Bazley against Temple for masses 1, 1 and 5 and charges −1, −1 and 20

In the 3D continuum (ħ = 1), three particles with masses 1, 1 and 5 and charges −1, −1 and 20 have
H = p₁²/2 + p₂²/2 + p₃²/10 + 1/r₁₂ − 20/r₁₃ − 20/r₂₃.
E is the bottom of the spectrum at zero total momentum, with no exchange symmetry imposed.

Final and intermediate bounds are rounded outwards (lower ones down, upper ones up). Gaps come from the printed bounds.

1. Bazley's projection. Dropping p₃²/10 leaves the masses 1 and 1 around a fixed centre. Without 1/r₁₂ the ground state is exp(−20r₁₃ − 20r₂₃), at −200 − 200 = −400, and the next level is 150 higher. That alone gives E ≥ −400. The bare ground state has ⟨r₁₂⟩ = 35/(16·20) = 7/64, so by Cauchy–Schwarz 1/r₁₂ is at least 1/(7/64) times its projector. That lifts this one state and leaves the next level where it is.
E ≥ −400 + min(1/(7/64), 150) = −2736/7 ≥ −390.86. It also shows that H's second level is at least −250.

2. Unscreened exponents. For ψ = exp(−16.7r₁₃ − 16.7r₂₃),
Hψ/ψ = −334.668 + 0.04/r₁₃ + 0.04/r₂₃ + 1/r₁₂ − 55.778·cos θ, with θ the angle at 3.
1/r₁₃ has mean and standard deviation 16.7, and 1/r₂₃ has 16.7; cos θ has mean 0 and variance 1/3. These are independent.
⟨1/r₁₂⟩ = 5·16.7/8 = 10.4375
⟨1/r₁₂²⟩ = 2·16.7²/3 ≈ 185.9267, so Var(1/r₁₂) ≈ 76.985
⟨1/(r₁₂r₁₃)⟩ = ⟨1/(r₁₂r₂₃)⟩ = 3·16.7²/4 = 209.1675, so each covariance is about 34.861
⟨cos θ/r₁₂⟩ = 16.7/8 = 2.0875
H's mean is −334.668 + 0.04·16.7 + 0.04·16.7 + 10.4375, between −322.90 and −322.89, so E ≤ −322.89. Its variance, about (0.04·16.7)² + (0.04·16.7)² + 55.778²/3 + 76.985 + 0.08·34.861 + 0.08·34.861 − 111.556·2.0875, is at most 887.7.
Temple's inequality, mean − variance/(second level − mean), gives E ≥ −322.90 − 887.7/(322.89 − 250) ≥ −335.08.

3. Screened exponents. For ψ = exp(−16.4r₁₃ − 16.4r₂₃),
Hψ/ψ = −322.752 − 0.32/r₁₃ − 0.32/r₂₃ + 1/r₁₂ − 53.792·cos θ.
1/r₁₃ has mean and standard deviation 16.4, and 1/r₂₃ has 16.4.
⟨1/r₁₂⟩ = 5·16.4/8 = 10.25
⟨1/r₁₂²⟩ = 2·16.4²/3 ≈ 179.3067, so Var(1/r₁₂) ≈ 74.244
⟨1/(r₁₂r₁₃)⟩ = ⟨1/(r₁₂r₂₃)⟩ = 3·16.4²/4 = 201.72, so each covariance is about 33.62
⟨cos θ/r₁₂⟩ = 16.4/8 = 2.05
H's mean is −322.752 − 0.32·16.4 − 0.32·16.4 + 10.25, between −323.00 and −322.99, so E ≤ −322.99. Its variance, about (0.32·16.4)² + (0.32·16.4)² + 53.792²/3 + 74.244 − 0.64·33.62 − 0.64·33.62 − 107.584·2.05, is at most 830.3.
Temple's inequality gives E ≥ −323.00 − 830.3/(322.99 − 250) ≥ −334.38.

Result: −334.38 ≤ E ≤ −322.99. Relative to the trial state's total binding, 322.99, the gaps are 23.8% (no repulsion), 21.0% (Bazley), 3.7% (Temple, unscreened exponents) and 3.5% (Temple, screened exponents). A large basis gives −324.51 (uncertified), 9.87 above the lower bound and 1.52 below the upper. By Eckart's inequality, the ground state's weight in exp(−16.4r₁₃ − 16.4r₂₃) is at least (322.99 − 250)/(334.38 − 250) ≥ 0.86.

Second case. Three particles with masses 1, 1 and 10 and charges −1, −1 and 20 have
H = p₁²/2 + p₂²/2 + p₃²/20 + 1/r₁₂ − 20/r₁₃ − 20/r₂₃.

1. Bazley's projection. Dropping p₃²/20 leaves the masses 1 and 1 around a fixed centre. Without 1/r₁₂ the ground state is exp(−20r₁₃ − 20r₂₃), at −200 − 200 = −400, and the next level is 150 higher. That alone gives E ≥ −400. The bare ground state has ⟨r₁₂⟩ = 35/(16·20) = 7/64, so by Cauchy–Schwarz 1/r₁₂ is at least 1/(7/64) times its projector.
E ≥ −400 + min(1/(7/64), 150) = −2736/7 ≥ −390.86. It also shows that H's second level is at least −250.

2. Unscreened exponents. For ψ = exp(−18.2r₁₃ − 18.2r₂₃),
Hψ/ψ = −364.364 + 0.02/r₁₃ + 0.02/r₂₃ + 1/r₁₂ − 33.124·cos θ, with θ the angle at 3.
1/r₁₃ has mean and standard deviation 18.2, and 1/r₂₃ has 18.2; cos θ has mean 0 and variance 1/3. These are independent.
⟨1/r₁₂⟩ = 5·18.2/8 = 11.375
⟨1/r₁₂²⟩ = 2·18.2²/3 ≈ 220.827, so Var(1/r₁₂) ≈ 91.436
⟨1/(r₁₂r₁₃)⟩ = ⟨1/(r₁₂r₂₃)⟩ = 3·18.2²/4 = 248.43, so each covariance is about 41.405
⟨cos θ/r₁₂⟩ = 18.2/8 = 2.275
H's mean is −364.364 + 0.02·18.2 + 0.02·18.2 + 11.375, between −352.27 and −352.26, so E ≤ −352.26. Its variance, about (0.02·18.2)² + (0.02·18.2)² + 33.124²/3 + 91.436 + 0.04·41.405 + 0.04·41.405 − 66.248·2.275, is at most 310.1.
Temple's inequality, mean − variance/(second level − mean), gives E ≥ −352.27 − 310.1/(352.26 − 250) ≥ −355.31.

3. Screened exponents. For ψ = exp(−18r₁₃ − 18r₂₃),
Hψ/ψ = −356.4 − 0.2/r₁₃ − 0.2/r₂₃ + 1/r₁₂ − 32.4·cos θ.
1/r₁₃ has mean and standard deviation 18, and 1/r₂₃ has 18.
⟨1/r₁₂⟩ = 5·18/8 = 11.25
⟨1/r₁₂²⟩ = 2·18²/3 = 216, so Var(1/r₁₂) ≈ 89.438
⟨1/(r₁₂r₁₃)⟩ = ⟨1/(r₁₂r₂₃)⟩ = 3·18²/4 = 243, so each covariance is about 40.5
⟨cos θ/r₁₂⟩ = 18/8 = 2.25
H's mean is −356.4 − 0.2·18 − 0.2·18 + 11.25, or −352.35, so E ≤ −352.35. Its variance, about (0.2·18)² + (0.2·18)² + 32.4²/3 + 89.438 − 0.4·40.5 − 0.4·40.5 − 64.8·2.25, is at most 287.1.
Temple's inequality gives E ≥ −352.35 − 287.1/(352.35 − 250) ≥ −355.16.

Result: −355.16 ≤ E ≤ −352.35. Relative to the trial state's total binding, 352.35, the gaps are 13.5% (no repulsion), 10.9% (Bazley), 0.84% (Temple, unscreened exponents) and 0.80% (Temple, screened exponents). A large basis gives −352.79 (uncertified). By Eckart's inequality, the ground state's weight in exp(−18r₁₃ − 18r₂₃) is at least (352.35 − 250)/(355.16 − 250) ≥ 0.973.

Third case. Three particles with masses 1, 1 and 20 and charges −1, −1 and 20 have
H = p₁²/2 + p₂²/2 + p₃²/40 + 1/r₁₂ − 20/r₁₃ − 20/r₂₃.

1. Bazley's projection. Dropping p₃²/40 leaves the masses 1 and 1 around a fixed centre. Without 1/r₁₂ the ground state is exp(−20r₁₃ − 20r₂₃), at −200 − 200 = −400, and the next level is 150 higher. That alone gives E ≥ −400. The bare ground state has ⟨r₁₂⟩ = 35/(16·20) = 7/64, so by Cauchy–Schwarz 1/r₁₂ is at least 1/(7/64) times its projector.
E ≥ −400 + min(1/(7/64), 150) = −2736/7 ≥ −390.86. It also shows that H's second level is at least −250.

2. Unscreened exponents. For ψ = exp(−19r₁₃ − 19r₂₃),
Hψ/ψ = −379.05 − 0.05/r₁₃ − 0.05/r₂₃ + 1/r₁₂ − 18.05·cos θ, with θ the angle at 3.
1/r₁₃ has mean and standard deviation 19, and 1/r₂₃ has 19; cos θ has mean 0 and variance 1/3. These are independent.
⟨1/r₁₂⟩ = 5·19/8 = 11.875
⟨1/r₁₂²⟩ = 2·19²/3 ≈ 240.667, so Var(1/r₁₂) ≈ 99.651
⟨1/(r₁₂r₁₃)⟩ = ⟨1/(r₁₂r₂₃)⟩ = 3·19²/4 = 270.75, so each covariance is about 45.125
⟨cos θ/r₁₂⟩ = 19/8 = 2.375
H's mean is −379.05 − 0.05·19 − 0.05·19 + 11.875, between −369.08 and −369.07, so E ≤ −369.07. Its variance, about (0.05·19)² + (0.05·19)² + 18.05²/3 + 99.651 − 0.1·45.125 − 0.1·45.125 − 36.1·2.375, is at most 115.3.
Temple's inequality, mean − variance/(second level − mean), gives E ≥ −369.08 − 115.3/(369.07 − 250) ≥ −370.05.

3. Screened exponents. For ψ = exp(−18.8r₁₃ − 18.8r₂₃),
Hψ/ψ = −371.112 − 0.26/r₁₃ − 0.26/r₂₃ + 1/r₁₂ − 17.672·cos θ.
1/r₁₃ has mean and standard deviation 18.8, and 1/r₂₃ has 18.8.
⟨1/r₁₂⟩ = 5·18.8/8 = 11.75
⟨1/r₁₂²⟩ = 2·18.8²/3 ≈ 235.6267, so Var(1/r₁₂) ≈ 97.564
⟨1/(r₁₂r₁₃)⟩ = ⟨1/(r₁₂r₂₃)⟩ = 3·18.8²/4 = 265.08, so each covariance is about 44.18
⟨cos θ/r₁₂⟩ = 18.8/8 = 2.35
H's mean is −371.112 − 0.26·18.8 − 0.26·18.8 + 11.75, between −369.14 and −369.13, so E ≤ −369.13. Its variance, about (0.26·18.8)² + (0.26·18.8)² + 17.672²/3 + 97.564 − 0.52·44.18 − 0.52·44.18 − 35.344·2.35, is at most 120.5.
Temple's inequality gives E ≥ −369.14 − 120.5/(369.13 − 250) ≥ −370.16.

Result: −370.05 ≤ E ≤ −369.13. Relative to the trial state's total binding, 369.13, the gaps are 8.4% (no repulsion), 5.9% (Bazley), 0.25% (Temple, unscreened exponents) and 0.28% (Temple, screened exponents). A large basis gives −369.25 (uncertified). By Eckart's inequality, the ground state's weight in exp(−18.8r₁₃ − 18.8r₂₃) is at least (369.13 − 250)/(370.05 − 250) ≥ 0.9923.